Li²⁺ in a spherical cavity with a harmonic potential: local-energy bounds

In atomic units, H = −½∇² − 3/r + 0.125r² acts in the 3D continuum region r < 1.5, with ψ = 0 at r = 1.5. Bound E, the lowest level with ℓ = 1, from both sides. Levels are counted within that sector.

Bounds, including intermediate ones, are rounded outwards (lower ones down, upper ones up). Gaps and shortfalls come from the printed numbers.

The term 0.125r² is at least 0. Removing the wall at r = 1.5 lowers every level, to the Coulomb level n = 1 + 1 = 2, so E ≥ −3²/(2·2²) = −1.125. A share 0.5 of the kinetic energy holds −3/r above its level n = 2, −1.125/0.5. The other 0.5 sees the empty cavity, whose lowest level exceeds 4.486, so E ≥ 0.5·4.486 − 1.125/0.5 = −0.007000. The tangent 3/r ≤ (27/32)/r² + 8/3 turns the empty cavity's Bessel order 3/2 into 3/4. That function's first positive zero exceeds 3.491, so E ≥ 3.491²/4.5 − 8/3 ≥ 0.04157.

Put r = 1.5x and write the radial function as r f(x). On 0 < x < 1,
  Hf = [−64x f″ − 256f′ − (576 − 81x³)f]/(288x).
The boundary condition is f(1) = 0. If f > 0 inside, E lies between the extremes of the local energy e = Hf/f (Barta). For e to stay finite, f needs f′(0) = −(9/4)f(0) (the cusp) and f″(1) = −4f′(1).

Degree 3 allows:
  f = (1 − x)(16 − 20x + 7x²) = 16 − 36x + 27x² − 7x³,
  f′ = −36 + 54x − 21x²,
  f″ = 54 − 42x,
  288x·Hf = 3456x − 7488x² + 5328x³ − 2916x⁴ + 2187x⁵ − 567x⁶,
  e = (384 − 448x + 144x² − 180x³ + 63x⁴)/(512 − 640x + 224x²).
Expand both polynomials in x^j(1 − x)^(4 − j):
j | numerator | denominator | ratio
0 | 384 | 512 | 0.75
1 | 1088 | 1408 | 0.77
2 | 1104 | 1376 | 0.80
3 | 300 | 576 | 0.52
4 | −37 | 96 | −0.39
The denominators are positive, so f has no other zero and e is a weighted mean of the ratios. Rows 4 and 2, rounded outwards, prove −0.39 ≤ E ≤ 0.81.

Degree 5 does better:
  f = (1 − x)(124 − 155x + 60x² − x³ − 3x⁴) = 124 − 279x + 215x² − 61x³ − 2x⁴ + 3x⁵,
  f′ = −279 + 430x − 183x² − 8x³ + 15x⁴,
  f″ = 430 − 366x − 24x² + 60x³,
  288x·Hf = 23104x − 53568x² + 48764x³ − 29127x⁴ + 15687x⁵ − 4941x⁶ − 162x⁷ + 243x⁸,
  e = (23104 − 30464x + 18300x² − 10827x³ + 4860x⁴ − 81x⁵ − 243x⁶)/(35712 − 44640x + 17280x² − 288x³ − 864x⁴).
Expand both polynomials in x^j(1 − x)^(6 − j):
j | numerator | denominator | ratio
0 | 23104 | 35712 | 0.6470
1 | 108160 | 169632 | 0.6376
2 | 212540 | 329760 | 0.6445
3 | 219813 | 336672 | 0.6529
4 | 124099 | 191232 | 0.6489
5 | 36662 | 57600 | 0.6365
6 | 4649 | 7200 | 0.6457
Rows 5 and 3, rounded outwards, prove 0.6364 ≤ E ≤ 0.6529. Subdivision sharpens that to 0.6427 ≤ E ≤ 0.6470, with e least near x = 0.91.

The next level in the sector is Δ ≈ 7.87 higher. Polynomials fitted to flatten e about a numerical solution's energy, checked exactly, give:
degree | lower | upper | gap/Δ | seconds
5 | 0.6433 | 0.6476 | 5.5e-4 | 0.009
7 | 0.64538 | 0.64576 | 4.8e-5 | 0.01
9 | 0.6455734 | 0.6455759 | 3.2e-7 | 0.02

At E ≈ 0.6456 the eigenfunction's series begins 1 − 2.25x + 1.73x² − 0.504x³ + 0.0273x⁴ − 0.0407x⁵, and f/124 begins 1 − 2.25x + 1.73x² − 0.492x³ − 0.0161x⁴ + 0.0242x⁵. The printed f of degree 5 has ⟨r⟩ ≈ 0.8037, against 0.8036 for the eigenfunction (both uncertified). Its bounds are 5.5e-4 Δ apart, while its mean energy is only 1.1e-8 Δ above E (from unrounded values). The comparison bounds fall short of the best upper bound by 0.22 Δ (free atom), 0.083 Δ (shared kinetic energy) and 0.077 Δ (inverse-square tangent).

The sector's lowest level of H + g/r is concave in g, with slope ⟨1/r⟩. Local-energy bounds put it above 0.78623 at g = 0.1, above 0.50413 at g = −0.1 and below 0.64558 at g = 0. The two chords give 1.4065 ≤ ⟨1/r⟩ ≤ 1.4145.